Temple's bound for an excited level of the bare nuclei of H₂S with one electron, SH₂¹⁷⁺

Nuclei 1–3, of charges 1, 16, 1, are fixed in the xy plane with R₁₂ = 2.5, R₂₃ = 2.5 and an angle of 150° at 2, which the x axis bisects. An electron in ℝ³, at distances r₁, r₂, r₃ from them, has H = −½Δ − 1/r₁ − 16/r₂ − 1/r₃ in atomic units. We enclose the lowest level E that transforms like y under C₂v, about the centroid, from a trial function's mean ⟨H⟩ and variance σ².

Bounds are rounded outwards (lower ones down, upper ones up), and gaps come from the printed numbers. Each basis's ⟨H⟩ and Eckart's numerator are rounded up, and ρ and Eckart's denominator down.

The point group C₂v makes the sites within {1,3} equivalent. The distances, which the sums use unrounded, are
site | to 1 | to 2 | to 3 | others' charge/distance, summed
1 | 0 | 2.5 | 4.83 | 6.61
2 | 2.5 | 0 | 2.5 | 0.800

All trial functions below have E's symmetry. If ρ is at most the next level of that symmetry, then ⟨(H−E)(H−ρ)⟩ ≥ 0, so E ≥ ⟨H⟩ − σ²/(ρ − ⟨H⟩) once ⟨H⟩ < ρ. Birman–Schwinger with N Sturmian shells on each of the 3 sites and a bounded tail certifies these floors under the first three such levels:
N | lowest | second | third | time
2 | −37.6 | −22.3 | −19.1 | 10 ms
4 | −35.3 | −16.5 | −16.5 | 8 ms
6 | −34.4 | −15.9 | −15.8 | 20 ms
8 | −33.9 | −15.6 | −15.5 | 40 ms
12 | −33.3 | −15.4 | −15.2 | 0.3 s
17 | −33.00 | −15.20 | −15.07 | 3.2 s
So take ρ = −15.2.

Now give each site Gaussians with exponents 0.6×2.5ʲ, j = 0–32 for s, 0–16 for p, 0–7 for d and 2–5 for f, and keep their combinations of that symmetry; the interval integrals take 1.3 s. Temple uses the Ritz vector, and Lehmann's bound is Temple's maximized over the basis, which grows in j or in angular momentum, whichever gives the smaller σ². The split is the percentage of σ² within 0.015 of a site, from 0.015 to 0.15, and beyond 0.15 (uncertified).
basis | size | ⟨H⟩ | σ² ≤ | split | Temple | Lehmann | its gap/(−E)
s, j≤4 | 5 | −6.972 | 4.01 | 2/2/96 | none | none | –
s, j≤7 | 8 | −6.973 | 4.00 | 1/1/98 | none | none | –
s, j≤11 | 12 | −6.973 | 4.00 | 1/2/97 | none | none | –
sp, j≤11 | 48 | −32.80484 | 0.112 | 43/2/55 | −32.8113 | −32.8108 | 0.018%
sp, j≤16 | 68 | −32.80484 | 0.0646 | 1/3/96 | −32.8086 | −32.8083 | 0.011%
spd, j≤16 | 100 | −32.80486 | 0.0644 | 1/3/96 | −32.8086 | −32.8083 | 0.010%
spdf, j≤16 | 124 | −32.80486 | 0.0644 | 1/3/96 | −32.8086 | −32.8083 | 0.010%
spdf, j≤21 | 129 | −32.80486 | 0.0644 | 1/3/96 | −32.8086 | −32.8083 | 0.010%
spdf, j≤26 | 134 | −32.80486 | 0.0644 | 1/3/96 | −32.8086 | −32.8083 | 0.010%
spdf, j≤32 | 140 | −32.80486 | 0.0644 | 1/3/96 | −32.8086 | −32.8083 | 0.010%
In the last row Temple's bound is 0.0644/17.6 ≈ 0.0037 under ⟨H⟩, and beats the Sturmian floor −33.00.

Leaving out some of the 140 functions moves the two unrounded bounds as follows:
left out | ⟨H⟩ rises by | Lehmann falls by
j>11 | 2.2×10⁻⁷ | 0.0025
exponents up to 1.5 | 0.00029 | 0.00010
p | 18 | no bound is left
d | 2.2×10⁻⁵ | 9.5×10⁻⁶
f | 3.1×10⁻⁶ | 1.7×10⁻⁶
those on {1,3} | 3.4×10⁻⁵ | 1.6×10⁻⁵
those on {2} | 22 | no bound is left

With ρ = −22.3 from N = 2, Temple's last gap would be 0.0061 in place of 0.0037. Lehmann's method can't use the third floor, −15.1, as the second Ritz value, −15.07, isn't clearly under it. By Eckart's inequality, at most (⟨H⟩ − E)/(ρ − E) ≤ 0.0035/17.6 ≤ 0.00020 of the last Ritz vector's squared norm lies outside the true state. Altogether −32.8083 ≤ E ≤ −32.80486.